Weighted clusters for a compass-type model on the J₁–J₂ diamond lattice, K = (−1, −0.2, −0.5)

Spins 1/2 with Pauli matrices σ = (X, Y, Z) sit on the infinite J₁–J₂ diamond lattice. Its 3D cell has two sites (A1, A2), and A2(1,0,0) is A2 shifted by (1,0,0) cells. Each cell's 16 bonds form three symmetry classes:
class 1, K₁ = −1: x-bonds A1–A2, A1–A2(1,0,0), A1–A2(0,1,0), A1–A2(0,0,−1) (first neighbours, making a connected net)
class 2, K₂ = −0.2: y-bonds A1–A1(1,0,0), A2–A2(0,1,1); z-bonds A1–A1(0,1,1), A2–A2(1,0,0) (second neighbours, making sheets)
class 3, K₃ = −0.5: y-bonds A1–A1(0,0,1), A1–A1(1,−1,0), A2–A2(0,1,0), A2–A2(1,0,1); z-bonds A1–A1(0,1,0), A1–A1(1,0,1), A2–A2(0,0,1), A2–A2(1,−1,0) (second neighbours, making separate nets)
H = Σ K σᵞᵢσᵞⱼ counts each bond once. Here γ is the bond's own axis. Bound the ground-state energy per site, e.

Bounds are rounded outwards (lower ones down, upper ones up). Unless stated otherwise, gaps and percentages come from the printed numbers.

Let k₁, k₂, k₃ be the means of ⟨σᵞσᵞ⟩ over each class. Then e = −2k₁ − 0.4 k₂ − 2k₃. A symmetry that permutes the bonds' axes permutes X, Y and Z with them, by a rotation that includes time reversal if the permutation is odd. A site's half of its bonds splits by axis into anticommuting sums, with norms (2, 1.2, 1.2) at A1. Their squares add, so e ≥ −√(2² + 1.2² + 1.2²) ≥ −2.6230.

Any state bounds e from above. These repeat a unit along the given cell vectors, perhaps with commuting or disjoint gates on top, so that interval arithmetic can evaluate them on the infinite lattice.
optimized unit | repeated by | e ≤
two unentangled spins | (1,0,0) (0,1,0) (0,0,1) | −2 + 10⁻⁶
two spins with 16 commuting gates exp(−iθSᶻSᶻ), one a bond, in local axes | (1,0,0) (0,1,0) (0,0,1) | −2.0636
one 16-site cluster | (2,−2,0) (1,1,0) (1,0,2) | −2.0247
one 14-site cluster joined by three 4-site and one 2-site gate | (1,1,0) (1,0,2) (1,−2,−1) | −2.0315

For Anderson's cluster bound, spread one cell's total couplings, −4 for k₁, −0.8 for k₂ and −4 for k₃, over the matching terms in a cluster, to make an operator W. Averaged over its symmetry copies, ⟨W⟩ = 2e in the ground state, so e ≥ λ/2 for its lowest eigenvalue λ. The weights can be tuned, and other terms added with weights that cancel over equivalent places, since neither changes that average. These are five of 36 clusters tried with tuned weights, each the best trade-off of bound and simplicity in its size range, except IV, picked as a weaker contrast:
I, a class-1 bond with four of its 24 neighbours: A1, A2, A1(0,−1,0), A2(0,1,0), A1(0,0,1), A2(0,0,−1)
II, a class-1 bond with six of its 24 neighbours: A1, A2, A1(−1,0,0), A2(1,0,0), A1(0,−1,0), A2(0,1,0), A1(0,0,1), A2(0,0,−1)
III, a class-1 bond with eight of its 24 neighbours: A1, A2, A1(−1,0,0), A2(1,0,0), A1(0,−1,0), A2(0,1,0), A1(0,0,1), A2(0,0,−1), A1(−1,1,0), A2(1,−1,0)
IV, A1 with four of its 16 neighbours and six further sites: A1, A2, A2(1,0,0), A2(0,1,0), A2(0,0,−1), A2(1,−1,0), A2(1,0,1), A2(0,1,−1), A2(−1,1,−1), A1(1,−1,1), A1(−1,1,−1)
V, a class-1 bond with ten of its 24 neighbours: A1, A2, A1(−1,0,0), A2(1,0,0), A1(0,−1,0), A2(0,1,0), A1(0,0,1), A2(0,0,−1), A1(−1,0,−1), A2(1,0,1), A1(−1,1,0), A2(1,−1,0)

The table has certified lower bounds on e, with the number of free weights in brackets. The gap is from a row's best bound to the best trial state's energy, relative to that energy's magnitude, 2.0636.
cluster | sites | bonds by class | equal weights | tuned weights | added pair terms | added four-site terms | gap | seconds
I | 6 | 5+2+4 | −2.3661 | −2.3650 (3) | −2.3011 (10) | none free | 12% | 0.1
II | 8 | 7+4+8 | −2.3125 | −2.2694 (7) | −2.2691 (24) | not run | 10% | 0.3
III | 10 | 9+4+12 | −2.2377 | −2.1845 (10) | −2.1700 (43) | not run | 5.2% | 2
IV | 11 | 8+4+12 | −2.3724 | −2.3021 (4) | −2.1753 (23) | not run | 5.4% | 3
V | 12 | 11+6+16 | −2.2086 | −2.1459 (14) | −2.1373 (71) | not run | 3.6% | 31
On V, tuned weights close 43% of the gap from −2.2086 and added pair terms 5.9%. The 10 sites of III beat the 11 of IV by 0.0053.

Number the sites of V from 1 to 12. Each row's terms share its weight evenly.
for | terms | equal weight | mean in a ground state of that W | tuned weight
k₁ | 1–2 | −4/11 | 0.931 | −1.08
k₁ | 1–4, 2–3 | −8/11 | 0.842 | −2.231
k₁ | 1–6, 2–5 | −8/11 | 0.932 | −0.267
k₁ | 1–8, 2–7 | −8/11 | 0.932 | −0.307
k₁ | 5–12, 6–11 | −8/11 | 0.896 | −0.063
k₁ | 7–10, 8–9 | −8/11 | 0.905 | −0.052
k₂ | 1–3, 2–4 | −4/15 | −0.009 | −0.684
k₂ | 5–7, 6–8 | −4/15 | 0.071 | −0.09
k₂ | 9–11, 10–12 | −4/15 | 0.129 | −0.026
k₃ | 1–5, 2–6 | −0.5 | 0.119 | −0.641
k₃ | 1–7, 2–8 | −0.5 | 0.114 | −0.674
k₃ | 1–9, 2–10 | −0.5 | 0.141 | −0.606
k₃ | 1–11, 2–12 | −0.5 | 0.128 | −0.634
k₃ | 3–5, 4–6 | −0.5 | 0.217 | −0.352
k₃ | 3–7, 4–8 | −0.5 | 0.212 | −0.403
k₃ | 3–9, 4–10 | −0.5 | 0.285 | −0.324
k₃ | 3–11, 4–12 | −0.5 | 0.284 | −0.366
Equal weights let k₃ be 0.114 on 1–7 but 0.285 on the equivalent 3–9. Tuning gives these two terms the weights −0.34 and −0.16, and both means become 0.137 in a mixture of the tuned W's lowest states. With these rounded weights, interval Cholesky factorization proves W ≥ −4.2917, so e ≥ −2.1459.

That optimum still tells apart operators that the lattice makes equivalent. Added terms equalize the sets (a), (b) and (c) in turn, each the best of up to four tried, using eleven of the 57 further free weights.
set | added terms | mean just before its turn | weight
(a) | Y₂Y₄, Z₁Z₃ | −0.138 | −0.39
(a) | Y₅Y₇, Z₆Z₈ | −0.106 | 0.2
(a) | Y₉Y₁₁, Z₁₀Z₁₂ | −0.094 | 0.19
(b) | Y₁Y₅, Z₂Z₆ | −0.125 | 0.1
(b) | Y₂Y₈, Z₁Z₇ | −0.129 | 0.12
(b) | Y₁Y₉, Z₂Z₁₀ | −0.114 | 0.13
(b) | Y₂Y₁₂, Z₁Z₁₁ | −0.119 | 0.17
(b) | Y₄Y₆, Z₃Z₅ | −0.140 | −0.12
(b) | Y₃Y₇, Z₄Z₈ | −0.131 | −0.17
(b) | Y₄Y₁₀, Z₃Z₉ | −0.145 | −0.18
(b) | Y₃Y₁₁, Z₄Z₁₂ | −0.135 | −0.05
(c) | X₁X₁₀, X₂X₉ | 0.916 | −0.27
(c) | X₁X₁₂, X₂X₁₁ | 0.916 | −0.27
(c) | X₅X₈, X₆X₇ | 0.937 | 0.54
The 17 earlier weights are now −1.15, −1.26, −0.85, −0.83, 0.05, 0.04, −1.07, 0.13, 0.14, −0.67, −0.63, −0.65, −0.6, −0.35, −0.41, −0.41, −0.28. With this rounding, W ≥ −4.2770, so e ≥ −2.1385, a gain of 0.0074. With unrounded weights, the three steps bring 42%, 41% and 17% of the gain. The table's −2.1373 comes from a separate certificate, with all 71 free weights tuned to seven decimals.

The best lower bound is the table's entry for V with added pair terms, whose certificate isn't printed. So −2.1373 ≤ e ≤ −2.0636, which is 0.0636 to 0.1373 below the unentangled state's −2.
uncertified mean | optimum of cluster V | best trial state | difference × coefficient in e
k₁ | 0.9329 | 0.9703 | −0.0748
k₂ | 0.0686 | 0.0175 | 0.0204
k₃ | 0.1220 | 0.0580 | 0.1280
The last column adds up to 0.0736, which differs from cluster V's gap of 0.0737 owing to rounding.

Retuning cluster III, without added terms, at other values of K₃ gives these bounds, beside its uncertified means:
K₃ | e ≥ | k₁ | k₂ | k₃
−1.1 | −3.1019 | 0.16 | 0.40 | 0.59
−0.9 | −2.6620 | 0.48 | 0.04 | 0.47
−0.7 | −2.3692 | 0.78 | −0.02 | 0.29
−0.3 | −2.0770 | 0.96 | 0.09 | 0.10
−0.1 | −2.0265 | 0.99 | 0.10 | 0.03
0.3 | −2.0770 | 0.96 | 0.09 | −0.10
Used as a trial state at another K₃, the original ground state has energy e + (4k₃)(K₃ + 0.5), which can't be below that row's bound. Since e ≤ −2.0636, K₃ = −0.1 gives k₃ ≥ (−2.0265 + 2.0636)/1.6 ≥ 0.023 and K₃ = −0.9 gives k₃ ≤ (−2.6620 + 2.0636)/(−1.6) ≤ 0.374.